Band bottom of a simple cubic array of quantum dots with space group Pm3̄m

A particle in the infinite continuum has H = −∇²/(4π²) + V. The cell is spanned by perpendicular vectors of length 1. With centres in fractional coordinates, V = −0.6 in a ball of radius 0.3 centred at (0, 0, 0); and V = 0 elsewhere. Bound its least energy E₀.

Bounds are rounded outwards (lower ones down, upper ones up), and each term in a sum's upper bound is rounded up. Percentage widths come from the printed numbers.

The balls fill f = (4π/3)×0.3³ ≈ 0.1131 of the cell. So ⟨V⟩ ≈ −0.06786, its variance is σ² ≈ 0.03611, and −0.6 ≤ E₀ ≤ −0.0678. Wave vectors are listed in the reciprocal basis, so exp(2πi G·r) is periodic for integers G = (h, j, l), and |G|² = h² + j² + l². The ground state is periodic, and every wave but the constant has kinetic energy t = |G|² ≥ 1. Temple's bound is ⟨V⟩ − σ²/(1 − 0.6 − ⟨V⟩) ≥ −0.1451. Capping all those t at 1 lowers H to 1 + V minus the projector on the constant. So E is a lower bound if 1 + V − E is positive, with harmonic mean at least 1. At E = −0.1285 that mean is 1/(0.1131/0.5285 + 0.8869/1.1285) ≈ 1.00009.

The Fourier coefficients are V(G) = V f F S, where F = 3(sin x − x cos x)/x³ at x = 2π|G| × radius, and S is the mean of exp(−2πi G·r) over the centres. Let w sum |V(G)|² over a set of equivalent G, so that by Parseval the w total σ². Off the constant, H ≥ t − 0.6, so by the Schur complement any E below 0.4 with Σ w/(t − 0.6 − E) ≤ ⟨V⟩ − E is a lower bound. Try E = −0.1034, with F and w calculated from unrounded values:

G | count | t | x | F | S | w | w/(t − 0.4966) ≤
(1, 0, 0) | 6 | 1 | 1.88 | 0.687 | 1 | 0.013037 | 0.02590
(1, 1, 0) | 12 | 2 | 2.67 | 0.448 | 1 | 0.011081 | 0.00738
(1, 1, 1) | 8 | 3 | 3.26 | 0.269 | 1 | 0.002660 | 0.00107
(2, 0, 0) | 6 | 4 | 3.77 | 0.138 | 1 | 0.000525 | 0.00015
(2, 1, 0) | 24 | 5 | 4.21 | 0.045 | 1 | 0.000228 | 0.00006
(2, 1, 1) | 24 | 6 | 4.62 | −0.017 | 1 | 3.18×10⁻⁵ | 0.00001
(2, 2, 0) | 12 | 8 | 5.33 | −0.077 | 1 | 0.000331 | 0.00005
(3, 0, 0) | 6 | 9 | 5.65 | −0.086 | 1 | 0.000203 | 0.00003
(2, 2, 1) | 24 | 9 | 5.65 | −0.086 | 1 | 0.000811 | 0.00010

The remaining 0.007202, or 20% of σ², has t ≥ 10 and adds at most 0.00076. The total, 0.03551, is under ⟨V⟩ − E ≥ 0.03554, so E₀ ≥ −0.1034, which beats −0.1285.

In real space, cut out a ball of radius 0.5 around each dot, with a free (Neumann) wall, which can only lower the energy. These don't overlap, and H ≥ 0 between them. At E = −0.1562 the radial solution sin(qr)/r has q ≈ 4.186, no node, and u′/u ≈ −1.969 at r = 0.3. The outer solution, with decay rate 2.4832 and no slope at the wall, has the lower value −1.970 there. Joined, they make a positive u with Hu ≥ Eu, so E₀ ≥ −0.1562, which is no better than −0.1034.

Now keep all waves below t = Λ, and write [g] for a function's matrix in them. Schur's bound subtracts ([V²] − [V]²)/(Λ − 0.6 − E) from [V]. Capping the kinetic energy at Λ replaces [V] by [1/(Λ + V − E)]⁻¹ − Λ + E, since a positive g is at least [1/g]⁻¹. Either way, E is a lower bound if t plus that matrix has no eigenvalue below E.

waves | Λ | Ritz (upper) | Schur | capped | width/(⟨V⟩ − E₀) | time
1 | 1 | −0.067 | −0.136 | −0.129 | 233% | 4 ms
19 | 3 | −0.0915 | −0.0996 | −0.0985 | 26% | 6 ms
57 | 6 | −0.0938 | −0.0961 | −0.0960 | 8.3% | 10 ms
147 | 11 | −0.09416 | −0.09508 | −0.09505 | 3.3% | 39 ms
389 | 21 | −0.09437 | −0.09472 | −0.09471 | 1.3% | 0.2 s
1021 | 40 | −0.09445 | −0.09458 | −0.09458 | 0.49% | 2.9 s

So −0.09458 ≤ E₀ ≤ −0.09445. The table's percentages take ⟨V⟩ − E₀ as 0.02659. From 147 waves on, the width falls about as Λ^−1.5. The Ritz state has kinetic energy 0.034, and 21% of its weight in the balls, which fill 11%.

Second-order perturbation theory has Σw/t ≈ 0.01304 + 0.00554 + 0.00089 + 0.00013 + 0.00005 + 0.00001 + 0.00004 + 0.00002 + 0.00009, plus at most 0.00073. Its energy, in [−0.0884, −0.0876], is provably too high.

At other strengths:

V scaled by | ⟨V⟩ | capped, one wave | E₀ from 389 waves
−1 | 0.0679 | 0.0435 | [0.05199, 0.05217]
0.25 | −0.0170 | −0.0196 | [−0.01832, −0.01830]
1 | −0.0679 | −0.1285 | [−0.09471, −0.09437]
4 | −0.2714 | −1.5727 | [−1.0054, −0.9969]